Li₃H⁹⁺ as a zigzag, lowest π state: a lower bound from the local energy, built term by term

An electron moves around these fixed nuclei, with positions (x, y, z) in bohr:
  1: charge 1 at (6.59, 2.27, 0)
  2: charge 3 at (3.59, −0.45, 0)
  3: charge 3 at (−0.41, 1.55, 0)
  4: charge 3 at (−3.41, −1.17, 0)
E is the lowest level that is odd in z. In atomic units, without the constant repulsion between the nuclei, H = −∇²/2 + V, where V is the sum over the nuclei of −(charge)/(distance from the nucleus). The lowest such state is χ = z times a positive function, as it has no nodes beyond those that its symmetry forces. Since ∇²χ = 0, ∇²(χf) = χΔf, where Δf = ∇²f + 2∇χ·∇f/χ.
A variational calculation with many Gaussians gives E ≈ −2.6594 (computed). The task is to prove a lower bound without a basis set.

Terms that are alike share a coefficient, and are written as sums:
  Σ is over all the nuclei
  Σ_A is over nucleus 1
  Σ_B is over nucleus 2
  Σ_C is over nucleus 3
  Σ_D is over nucleus 4
  Σ_K is over the pair (1, 2), 4.0 apart
  Σ_L is over the pair (3, 4), 4.0 apart
  Σ_M is over the pair (2, 3), 4.5 apart
Inside a sum, a is the electron's distance from the first nucleus and b from the second. So |∇a| = 1 and Δa = 4/a, and c = ∇a·∇b is the cosine of the angle between the directions to the two nuclei. Also r² = x² + y² + z².

The local energy of φ = χ exp(−S) is
  W = Hφ/φ = V + ΔS/2 − |∇S|²/2.
For any state ψ of this symmetry, integration by parts gives ⟨ψ|H − W|ψ⟩ = ∫|∇ψ − ψ∇φ/φ|²/2 ≥ 0, so E ≥ inf W (Barta's inequality). Here S must be finite inside the region. It may have cusps, but no kink across a surface, which would add a delta function to W. W is concave in the coefficients of S, so optimizing them is a convex problem with one constraint for each configuration, and only a few constraints are active. Adding a multiple of f to S changes W at the rate Δf/2 − ∇S·∇f. It can raise the best bound by at most its coefficient times the sum of these rates, weighted by the active constraints' Lagrange multipliers. Limits are for ε → 0⁺. Where W diverges, the constraint is that its leading coefficient is not negative, and the rates are those of that coefficient. The rates use the printed coefficients. Multipliers and optimized values are only computed. The multipliers add up to 1, apart from those where W diverges, and negligible ones are left out. “Proved” means that W ≥ the bound was verified for all configurations by interval arithmetic on boxes, with 1/r as a coordinate far away, and with each pole bounded through its coefficient. Proved bounds are rounded down, and the gaps and their percentages come from the bounds and E as printed.

Start with S = α Σ_A(a) + β Σ_B(a) + γ Σ_C(a) + δ Σ_D(a), a product of orbitals on all the nuclei. W's poles at the nuclei must not be negative, so α ≥ 1/2, β ≥ 3/2, γ ≥ 3/2 and δ ≥ 3/2. But far away all the ∇a are parallel, so |∇S|² tends to at least 25, and the best bound is only −25/2. S needs each cusp only near its own nucleus.

Each new term comes from a scan of simple ones, with additive constants sized from the variational calculation. Every candidate in turn is added, with all the coefficients roughly optimized, and one is picked by how close its bound comes to the computed E, with a penalty for a long formula. The other candidates shown are sampled afterwards, favouring those that gain, but leaving out any that beat it or nearly tie. Pairs of the candidates shown are tried too, though some may be skipped. A pair is kept only if it looks clearly better than those tried that include the term picked and have no tiny coefficient. The search also tries dropping a term that it added earlier. These tries are reported only when they are adopted.

Round 1. About 340 candidates are tried for a term ηf, including these:
  f = Σ_L(1/(a + b)), Δf = Σ_L(−4/(a(a + b)²) − 4/(b(a + b)²) + 4(1 + c)/(a + b)³).
  f = Σ_M(ln(5 + ab)), Δf = Σ_M(4a/(b(5 + ab)) + 4b/(a(5 + ab)) + 2c/(5 + ab) − a²/(5 + ab)² − b²/(5 + ab)² − 2abc/(5 + ab)²).
  f = ln(Σ_A(exp(−1.5a)) + 1.5 Σ_B(exp(−1.5a)) + Σ_C(exp(−1.5a)) + Σ_D(exp(−1.5a))).
  f = y/(2 + r²), Δf = 8r²y/(2 + r²)³ − 14y/(2 + r²)².
  f = ln(Σ(exp(−0.8a))), for which, with m for the sum, ∇m = Σ((−0.8 exp(−0.8a))∇a), Δm = Σ((0.64 − 3.2/a) exp(−0.8a)) and Δf = Δm/m − |∇m|²/m².
  f = Σ_M(1/(a + b)), Δf = Σ_M(−4/(a(a + b)²) − 4/(b(a + b)²) + 4(1 + c)/(a + b)³).
  f = y/(5 + r²), Δf = 8r²y/(5 + r²)³ − 14y/(5 + r²)².
With all the coefficients optimized again:
  f | best η | bound
  Σ_L(1/(a + b)) | −35 | −10.60
  Σ_M(ln(5 + ab)) | 4.9 | −3.77
  ln(Σ_A(exp(−1.5a)) + 1.5 Σ_B(exp(−1.5a)) + Σ_C(exp(−1.5a)) + Σ_D(exp(−1.5a))) | −0.90 | −2.89
  y/(2 + r²) | no gain (meaning under about 1% of what is left to gain)
  ln(Σ(exp(−0.8a))) | −1.9 | −2.76
  Σ_M(1/(a + b)) | −22 | −7.85
  y/(5 + r²) | no gain
Keep ln(Σ(exp(−0.8a))), so that S = α Σ_A(a) + β Σ_B(a) + γ Σ_C(a) + δ Σ_D(a) + η ln(Σ(exp(−0.8a))).
With η = −1.9, δ = 0.08, γ = 0.14, β = 0.12 and α = −0.03, E ≥ −2.76 is proved, which leaves a gap of 0.10 to the computed E.
At the optimum, the active constraints are:
  (1) (−0.44, 0.94, 1.33), 1.5 from nucleus 3: multiplier 0.78
  (2) (−0.53, 2.47, 0), 0.93 from nucleus 3: multiplier 0.19
  (3) (4.2, −0.4, 0), 0.61 from nucleus 2: multiplier 0.03

Round 2. About 340 candidates are tried for a term ζf, including these:
  f = Σ_L(a/(5 + b)), Δf = Σ_L(4/(a(5 + b)) − 4a/(b(5 + b)²) − 2c/(5 + b)² + 2a/(5 + b)³).
  f = Σ_K(ln(5 + ab)), Δf = Σ_K(4a/(b(5 + ab)) + 4b/(a(5 + ab)) + 2c/(5 + ab) − a²/(5 + ab)² − b²/(5 + ab)² − 2abc/(5 + ab)²).
  f = ln(Σ_A(exp(−1.5a)) + Σ_B(exp(−1.5a)) + 30 Σ_C(exp(−1.5a)) + Σ_D(exp(−1.5a))).
  f = Σ_L(1/(a + b)).
  f = Σ_K(a/(a + b)), Δf = Σ_K(4/(a(a + b)) − 2(3 + c)/(a + b)² − 4a/(b(a + b)²) + 4a(1 + c)/(a + b)³).
  f = ln(5 + r²), Δf = 10/(5 + r²) − 4r²/(5 + r²)².
  f = Σ_L(ln(2 + (a − b)²)), Δf = Σ_L(8(a − b)/(a(2 + (a − b)²)) − 8(a − b)/(b(2 + (a − b)²)) + 4(1 − c)/(2 + (a − b)²) + 8(a − b)²(c − 1)/(2 + (a − b)²)²).
With all the coefficients optimized again:
  f | rates at (1), (2), (3) | weighted sum | best ζ | bound
  Σ_L(a/(5 + b)) | −0.00834, 0.0439, −0.0489 | 0.00037 | no gain
  Σ_K(ln(5 + ab)) | −0.0064, −0.16, 0.75 | −0.013 | no gain
  ln(Σ_A(exp(−1.5a)) + Σ_B(exp(−1.5a)) + 30 Σ_C(exp(−1.5a)) + Σ_D(exp(−1.5a))) | 0.068, −0.61, −2.2 | −0.13 | −0.37 | −2.722
  Σ_L(1/(a + b)) | 0.0069, 0.032, 0.018 | 0.012 | 1.0 | −2.747
  Σ_K(a/(a + b)) | −0.0054, 0.040, −0.26 | −0.0044 | −0.57 | −2.756
  ln(5 + r²) | 0.156, −0.432, −0.458 | 0.026 | no gain
  Σ_L(ln(2 + (a − b)²)) | 0.063, −0.59, −0.16 | −0.068 | −0.11 | −2.753
Keep ln(Σ_A(exp(−1.5a)) + Σ_B(exp(−1.5a)) + 30 Σ_C(exp(−1.5a)) + Σ_D(exp(−1.5a))), so that S = α Σ_A(a) + β Σ_B(a) + γ Σ_C(a) + δ Σ_D(a) + η ln(Σ(exp(−0.8a))) + ζ ln(Σ_A(exp(−1.5a)) + Σ_B(exp(−1.5a)) + 30 Σ_C(exp(−1.5a)) + Σ_D(exp(−1.5a))).
With ζ = −0.37, η = −1.2, δ = 0.1, γ = 0.11, β = 0.126 and α = −0.01, E ≥ −2.724 is proved, which leaves a gap of 0.065.

Round 3. About 330 candidates are tried for a term κf, including these:
  f = Σ_D(ln(2 + a²)), Δf = Σ_D(10/(2 + a²) − 4a²/(2 + a²)²).
  f = Σ_A(ln(0.5 + a)), Δf = Σ_A(4/(a(0.5 + a)) − 1/(0.5 + a)²).
  f = Σ_B(ln(5 + a)), Δf = Σ_B(4/(a(5 + a)) − 1/(5 + a)²).
  f = ln(Σ_A(exp(−2a)) + Σ_B(exp(−2a)) + Σ_C(exp(−2a)) + 10 Σ_D(exp(−2a))).
  f = ln(5 + r²).
  f = Σ_L(1/(a + b)).
With all the coefficients optimized again:
  f | best κ | bound
  Σ_D(ln(2 + a²)) | −0.13 | −2.720
  Σ_A(ln(0.5 + a)) | no gain
  Σ_B(ln(5 + a)) | no gain
  ln(Σ_A(exp(−2a)) + Σ_B(exp(−2a)) + Σ_C(exp(−2a)) + 10 Σ_D(exp(−2a))) | 0.043 | −2.719
  ln(5 + r²) | 0.048 | −2.721
  Σ_L(1/(a + b)) | 1.3 | −2.707
Keep Σ_L(1/(a + b)), so that S = α Σ_A(a) + β Σ_B(a) + γ Σ_C(a) + δ Σ_D(a) + η ln(Σ(exp(−0.8a))) + ζ ln(Σ_A(exp(−1.5a)) + Σ_B(exp(−1.5a)) + 30 Σ_C(exp(−1.5a)) + Σ_D(exp(−1.5a))) + κ Σ_L(1/(a + b)).
With κ = 1.3, ζ = −0.4, η = −1.2, δ = 0.19, γ = 0.087, β = 0.083 and α = 0.05, E ≥ −2.709 is proved, which leaves a gap of 0.050.

Round 4. About 330 candidates are tried for a term νf, including these:
  f = x²/(5 + r²)², Δf = 2/(5 + r²)² − 36x²/(5 + r²)³ + 24r²x²/(5 + r²)⁴.
  f = z²/(5 + r²)², Δf = 6/(5 + r²)² − 36z²/(5 + r²)³ + 24r²z²/(5 + r²)⁴.
  f = Σ_M(b/(5 + a)), Δf = Σ_M(4/(b(5 + a)) − 4b/(a(5 + a)²) − 2c/(5 + a)² + 2b/(5 + a)³).
  f = Σ_L((a − b)⁴), Δf = Σ_L(16(a − b)³/a − 16(a − b)³/b + 24(1 − c)(a − b)²).
  f = Σ_L((a − b)²), Δf = Σ_L(20 − 8a/b − 8b/a − 4c).
  f = y/(5 + r²)², Δf = 24r²y/(5 + r²)⁴ − 28y/(5 + r²)³.
  f = Σ_K(ln(a² + b²)), Δf = Σ_K(20/(a² + b²) − 4a²/(a² + b²)² − 4b²/(a² + b²)² − 8abc/(a² + b²)²).
With all the coefficients optimized again:
  f | best ν | bound
  x²/(5 + r²)² | 0.40 | −2.706
  z²/(5 + r²)² | −0.034 | −2.707
  Σ_M(b/(5 + a)) | −1.4 | −2.698
  Σ_L((a − b)⁴) | no gain
  Σ_L((a − b)²) | no gain
  y/(5 + r²)² | 2.9 | −2.700
  Σ_K(ln(a² + b²)) | no gain
Keep Σ_M(b/(5 + a)), so that S = α Σ_A(a) + β Σ_B(a) + γ Σ_C(a) + δ Σ_D(a) + η ln(Σ(exp(−0.8a))) + ζ ln(Σ_A(exp(−1.5a)) + Σ_B(exp(−1.5a)) + 30 Σ_C(exp(−1.5a)) + Σ_D(exp(−1.5a))) + κ Σ_L(1/(a + b)) + ν Σ_M(b/(5 + a)).
With ν = −1.4, κ = 1.1, ζ = −0.36, η = −1.16, δ = 0.173, γ = 0.31, β = 0.077 and α = 0.04, E ≥ −2.699 is proved, which leaves a gap of 0.040.
At the optimum, the active constraints with the largest multipliers, apart from those where W diverges, are:
  (1) (−0.2, 0.5, 1.7), 2.0 from nucleus 3: multiplier 0.71
  (2) (−0.5, 2.7, 0), 1.2 from nucleus 3: multiplier 0.15
  (3) (3.2, 0.7, 0.4), 1.3 from nucleus 2: multiplier 0.1
  (4) (−1.1, 1, 0), 0.88 from nucleus 3: multiplier 0.03

Round 5. About 330 candidates are tried for a term τf, including these:
  f = ln(Σ_A(exp(−1.5a)) + Σ_B(exp(−1.5a)) + 0.1 Σ_C(exp(−1.5a)) + Σ_D(exp(−1.5a))).
  f = Σ_L(a/(a + b)), Δf = Σ_L(4/(a(a + b)) − 2(3 + c)/(a + b)² − 4a/(b(a + b)²) + 4a(1 + c)/(a + b)³).
  f = ln(Σ_A(exp(−3a)) + Σ_B(exp(−3a)) + Σ_C(exp(−3a)) + 0.03 Σ_D(exp(−3a))).
  f = ln(Σ_A(exp(−1.5a)) + Σ_B(exp(−1.5a)) + 0.7 Σ_C(exp(−1.5a)) + Σ_D(exp(−1.5a))).
With all the coefficients optimized again:
  f | best τ | bound
  ln(Σ_A(exp(−1.5a)) + Σ_B(exp(−1.5a)) + 0.1 Σ_C(exp(−1.5a)) + Σ_D(exp(−1.5a))) | 0.090 | −2.689
  Σ_L(a/(a + b)) | no gain
  ln(Σ_A(exp(−3a)) + Σ_B(exp(−3a)) + Σ_C(exp(−3a)) + 0.03 Σ_D(exp(−3a))) | −0.045 | −2.693
  ln(Σ_A(exp(−1.5a)) + Σ_B(exp(−1.5a)) + 0.7 Σ_C(exp(−1.5a)) + Σ_D(exp(−1.5a))) | no gain
Keep ln(Σ_A(exp(−1.5a)) + Σ_B(exp(−1.5a)) + 0.1 Σ_C(exp(−1.5a)) + Σ_D(exp(−1.5a))), so that S = α Σ_A(a) + β Σ_B(a) + γ Σ_C(a) + δ Σ_D(a) + η ln(Σ(exp(−0.8a))) + ζ ln(Σ_A(exp(−1.5a)) + Σ_B(exp(−1.5a)) + 30 Σ_C(exp(−1.5a)) + Σ_D(exp(−1.5a))) + κ Σ_L(1/(a + b)) + ν Σ_M(b/(5 + a)) + τ ln(Σ_A(exp(−1.5a)) + Σ_B(exp(−1.5a)) + 0.1 Σ_C(exp(−1.5a)) + Σ_D(exp(−1.5a))).
With τ = 0.09, ν = −1.5, κ = 1.1, ζ = −0.3, η = −1.48, δ = 0.185, γ = 0.301, β = 0.036 and α = 0.07, E ≥ −2.691 is proved, which leaves a gap of 0.032.

In all, S = 0.07 Σ_A(a) + 0.036 Σ_B(a) + 0.301 Σ_C(a) + 0.185 Σ_D(a) − 1.48 ln(Σ(exp(−0.8a))) − 0.3 ln(Σ_A(exp(−1.5a)) + Σ_B(exp(−1.5a)) + 30 Σ_C(exp(−1.5a)) + Σ_D(exp(−1.5a))) + 1.1 Σ_L(1/(a + b)) − 1.5 Σ_M(b/(5 + a)) + 0.09 ln(Σ_A(exp(−1.5a)) + Σ_B(exp(−1.5a)) + 0.1 Σ_C(exp(−1.5a)) + Σ_D(exp(−1.5a)))
gives E ≥ −2.691. The gap is 1.2% of the binding energy, −E.